Smearing bounds for a quantum plasma of three species

Point charges Z fill space on a rigid background of charge density −3/(4πr_s³), with Coulomb forces, in Hartree units. We bound the ground-state energy per particle, ε, at r_s = 0.04, 0.6, 1.5 and 8.

Species | Fixed share | Z | Mass | Statistics
A | 0.3 | 2 | 1 | Bose
B | 0.5 | 3 | 2 | Fermi, one flavour
C | 0.2 | 4 | 4 | Fermi, one flavour

Bounds are rounded outwards (lower ones down, upper ones up), and each species' trial energy is rounded up. Gaps come from the printed numbers.

Following Lieb and Narnhofer, smear each charge over a radius R, with a share Q(y) of it within yR. By Newton's theorem that lowers the repulsion, and with the self-energies Z²α/R added the electrostatic energy is positive. Here α = (1 + ∫₀¹Q²/y² dy)/2. The background costs ZβR²/(2r_s³) more, with β = ∫₀¹y² dQ. The best R = r_s∛(Zα/β) bounds the potential energy by −cZ^(5/3)/r_s, where c = (3/2)∛(α²β).

(a) The density ∝ y(1 + 3y²)(1 − y³) has Q = (21/23)y⁴ + (42/23)y⁶ − (12/23)y⁷ − (28/23)y⁹, so Q²/y² = (441/529)y⁶ + (1764/529)y⁸ − (504/529)y⁹ + (1764/529)y¹⁰ − (2184/529)y¹¹ + (144/529)y¹² − (2352/529)y¹³ + (672/529)y¹⁴ + (784/529)y¹⁶. Then 2α = 1 + 63/529 + 196/529 − 252/2645 + 1764/5819 − 182/529 + 144/6877 − 168/529 + 224/2645 + 784/8993 = 7900242/6429995, and β = 14/23 + 63/46 − 28/69 − 252/253 = 875/1518. So ∛(α/β) = 1.021 and c ≤ 0.9022.

(b) The density ∝ y³(1 + 2y)(1 − y⁶) has Q = (182/235)y⁶ + (312/235)y⁷ − (91/235)y¹² − (168/235)y¹³, so Q²/y² = (33124/55225)y¹⁰ + (113568/55225)y¹¹ + (97344/55225)y¹² − (33124/55225)y¹⁶ − (117936/55225)y¹⁷ − (104832/55225)y¹⁸ + (8281/55225)y²² + (30576/55225)y²³ + (28224/55225)y²⁴. Then 2α = 1 + 33124/607475 + 9464/55225 + 7488/55225 − 33124/938825 − 6552/55225 − 104832/1049275 + 8281/1270175 + 1274/55225 + 28224/1380625 = 130614198806/112823294375, and β = 273/470 + 728/705 − 78/235 − 728/1175 = 4667/7050. So ∛(α/β) = 0.9562 and c ≤ 0.9080.

(c) The density ∝ (1 + 5y²)(1 − y³)/y² has Q = (12/19)y + (20/19)y³ − (3/19)y⁴ − (10/19)y⁶, so Q²/y² = 144/361 + (480/361)y² − (72/361)y³ + (400/361)y⁴ − (360/361)y⁵ + (9/361)y⁶ − (400/361)y⁷ + (60/361)y⁸ + (100/361)y¹⁰. Then 2α = 1 + 144/361 + 160/361 − 18/361 + 80/361 − 60/361 + 9/2527 − 50/361 + 20/1083 + 100/3971 = 146464/83391, and β = 4/19 + 12/19 − 2/19 − 15/38 = 13/38. So ∛(α/β) = 1.369 and c ≤ 0.9621.

The uniform ball has α = β = 3/5 and c = 9/10, the best of these. Here ⟨Z^(5/3)⟩ = 0.3 × 3.1748 + 0.5 × 6.2403 + 0.2 × 10.079 = 6.0884, which one radius for all would raise to ∛(⟨Z²⟩²⟨Z⟩) = ∛(8.9² × 2.9) = 6.1243. Ideal Fermi seas bound the kinetic energy by (0.5 × 0.27167 + 0.2 × 0.073744)/r_s² = 0.15058/r_s². From above, fermions take the best of a Fermi sea and a polarized determinant of Gaussians on a bcc lattice while bosons take a Bogoliubov state or a bcc crystal of Gaussians. The species are either mixed but independent, or apart in neutral domains, and the table has each one's energy per particle.

r_s | 0.04 | 0.6 | 1.5 | 8
ε ≥, uniform balls of one radius | −43.7 | −8.769 | −3.608 | −0.6867
ε ≥, (a) | −43.3 | −8.737 | −3.596 | −0.6843
ε ≥, (b) | −44.1 | −8.796 | −3.619 | −0.6887
ε ≥, (c) | −52.4 | −9.345 | −3.839 | −0.7299
ε ≥, uniform balls with R ∝ ∛Z | −42.9 | −8.715 | −3.587 | −0.6826
A mixed | −11.9 (Bogoliubov) | −1.047 (Bogoliubov) | −0.596 (crystal) | −0.1676 (crystal)
B mixed | 97.6 (sea) | −4.639 (crystal) | −2.271 (crystal) | −0.5025 (crystal)
C mixed | −48.5 (sea) | −8.102 (crystal) | −3.490 (crystal) | −0.6998 (crystal)
ε ≤, mixed | 35.6 | −4.254 | −2.012 | −0.4414
A apart | −18.4 (Bogoliubov) | −1.717 (Bogoliubov) | −0.765 (crystal) | −0.2617 (crystal)
B apart | 173.5 (sea) | −5.388 (crystal) | −2.726 (crystal) | −0.6175 (crystal)
C apart | −36.6 (sea) | −11.822 (crystal) | −5.201 (crystal) | −1.0624 (crystal)
ε ≤, apart | 74.0 | −5.573 | −2.632 | −0.5997
best gap/(0.9⟨Z^(5/3)⟩/r_s) | 57% | 34% | 26% | 12%